Bounds from closed walks for the attractive Hubbard model on the Laves graph at n = 1

Spin-½ electrons move on an infinite three-dimensional lattice with sites A, B, C and D in each cell. Each cell's bonds, with the far end's cell offset in brackets, are A–B, A–C, A–D, B–C(1,0,0), C–D(0,1,0), D–B(0,0,1). Each site has three bonds.

  H = −Σ_bonds t T_ij + Σ_sites U d_i,

with T_ij = Σ_σ (c†_iσ c_jσ + h.c.), n_i = n_i↑ + n_i↓ and d_i = n_i↑ n_i↓. Here t = 1 and U = −6. There is n = 1 electron per site, and e is the ground-state energy per site. What do closed walks prove about e and ⟨d⟩?

Bounds are rounded outwards (lower ones down, upper ones up). Gaps come from the printed bounds.

The Langer–Mattis bound. The lattice is bipartite, so averaging over particle–hole conjugation makes every ⟨n_iσ⟩ = ½. Then b_iσ = (2n_i,−σ − 1)c_iσ has {b, b†} = 1 and ⟨{c, b†}⟩ = 0, so c and b obey Pauli's principle as two orbitals would. Since d = (c†b + b†c)/4 + n_σ/2, H is quadratic in them apart from U/4 per site, and a level ε of the hopping matrix gives the block [[ε, −0.75], [−0.75, 0]] for each spin. Filling the negative levels gives
  e ≥ −1.5 − avg √(ε² + 2.25),
where avg is the mean over that matrix's spectrum. The Fermi sea in a staggered potential ±Δ, averaged over its sign, has ⟨d_i⟩ = ¼ + m_i², m_i being its staggered shift of ⟨n_i↑⟩. With |U|m² ≥ 2Δm − Δ²/|U|,
  e ≤ −1.5 + Δ²/6 − avg √(ε² + Δ²).

At wave vector k the levels solve ε⁴ − 6ε² + (2 cos k₁ + 2 cos k₂ + 2 cos k₃ + 2 cos(k₁ + k₂ + k₃))ε + 3 − 2 cos(k₁ + k₂) − 2 cos(k₁ + k₃) − 2 cos(k₂ + k₃) = 0. Let w count the walks of j steps to each site. Then Σw², averaged over the start, is M_2j = avg ε^2j.
  From A (and likewise B, C and D), by j:
    1: 1 on B, C, D. Σw² = 3.
    2: 3 on A; 1 on B(−1,0,0), C(0,−1,0), D(0,0,−1), B(0,0,1), D(0,1,0), C(1,0,0). Σw² = 15.
    3: 5 on B, C, D; 1 on B(−1,−1,0), D(−1,0,−1), A(−1,0,0), C(0,−1,−1), A(0,−1,0), A(0,0,−1), A(0,0,1), A(0,1,0), B(0,1,1), A(1,0,0), C(1,0,1), D(1,1,0). Σw² = 87.
    4: 15 on A; 7 on 6 sites; 1 on 24 sites. Σw² = 543.
    5: 29 on 3 sites; 9 on 12 sites; 3 on A(−1,−1,−1), A(1,1,1); 2 on 9 sites; 1 on 24 sites. Σw² = 3573.
    6: 87 on A; 47 on 6 sites; 13 on 12 sites; 12 on 6 sites; 11 on 6 sites; 2 on 18 sites; 1 on 30 sites. Σw² = 24543.
So M_2 = 3, M_4 = 15, M_6 = 87, M_8 = 543, M_10 = 3573 and M_12 = 24543.

In x = ε², the square root has negative even derivatives and positive odd ones. So Gauss's quadrature overestimates its mean, and Radau's, with an extra node at x = 0, underestimates it.
  One Gauss node, at M_2: e ≥ −1.5 − √(3 + 2.25) ≥ −3.7913.
  One Radau node, at M_4/M_2 = 5 with weight M_2²/M_4 = 0.6, and Δ = 2.6: −1.5 + 169/150 − (0.4) × 2.6 − (0.6)√(5 + 6.76) gives e ≤ −3.4709.
More nodes are zeros of the orthogonal polynomials P_(j+1) = εP_j − a_j P_(j−1), with a_j = 3, 2, 2, 2, 3.25, 79/52. Each sum is of weight × square root, and its bound is certified from unrounded values.
  Gauss, to M_6: x² − 7x + 6 = 0 at 1.00000 and 6.00000; 0.60000 × 1.80278 + 0.40000 × 2.87228 ≈ 2.23058, so e ≥ −3.7306.
  Radau, to M_8, Δ = 2.5: x² − 9x + 16 = 0 at 2.43845 and 6.56155; 0.25000 × 2.50000 + 0.46595 × 2.94762 + 0.28405 × 3.57932 ≈ 3.01515, so e ≤ −3.4734.
  Gauss, to M_10: 4x³ − 49x² + 155x − 78 = 0 at 0.61780, 4.31164 and 7.32056; 0.47123 × 1.69346 + 0.38620 × 2.56157 + 0.14257 × 3.09363 ≈ 2.22835, so e ≥ −3.7284.
  Radau, to M_12, Δ = 2.5: 26x³ − 358x² + 1363x − 1139 = 0 at 1.15853, 4.91099 and 7.69971; 0.13872 × 2.50000 + 0.39664 × 2.72186 + 0.37190 × 3.34081 + 0.09274 × 3.73493 ≈ 3.01522, so e ≤ −3.4735.
Walks of 16, 24 or 32 steps give −3.7282 ≤ e ≤ −3.4735, in <0.1 s. By Radau's rule the lower formula is at most −3.7281.

Anderson's bound instead spreads one cell of H − μN over equivalent terms of an operator h on the sites B000 A100 B100 C100 D100 D110, numbered from 1, and takes its lowest level over all particle numbers. Sites are named by position, so B100 is site B of cell (1,0,0). The best weights, at μ = −3, round to
  h = −3.89(T_14 + T_23 + T_25 + T_46)/4 − 2.11 T_24 − 1.89(d_1 + d_3 + d_5 + d_6)/4 − 22.11(d_2 + d_4)/2 + 0.95(n_1 + n_3 + n_5 + n_6)/4 + 11.05(n_2 + n_4)/2.
With 0, 1, 2, … electrons the lowest levels are about 0.00, −0.28, −2.22, −2.35, −2.868, −2.74, −2.890, −2.74, −2.863, −2.35, −2.21, −0.28, 0.00. The proved minimum gives e ≥ [−2.8896 − 3 × 4]/4 = −3.7224.
Below, U varies, and the best bounds' gap is relative to U/2 minus the upper bound.
U | Langer–Mattis | cluster | upper bound | gap
−1.5 | −1.9815 | −2.1408 | −1.9122 | 6.0%
−3 | −2.5124 | −2.6147 | −2.3248 | 23%
−6 | −3.7282 | −3.7224 | −3.4735 | 53%
−12 | −6.4465 | −6.3694 | −6.2464 | 50%
−24 | −12.2420 | −12.1777 | −12.1245 | 43%
The cluster is better at U = −6, −12 and −24. At large |U| the two formulas tend to U/2 − 6/|U| and U/2 − 3/|U|.

Thus, at U = −6, −3.7224 ≤ e ≤ −3.4735. The lower bound comes from the cluster, as worked above. Since e is concave in U with slope ⟨d⟩, the chord to U = −1.5 gives ⟨d⟩ ≥ (−1.9815 + 3.4735)/4.5 ≥ 0.331, and that to U = −12 gives ⟨d⟩ ≤ (−3.4735 + 6.3694)/6 ≤ 0.483. Uncertified, the lower formula's slope is 0.428.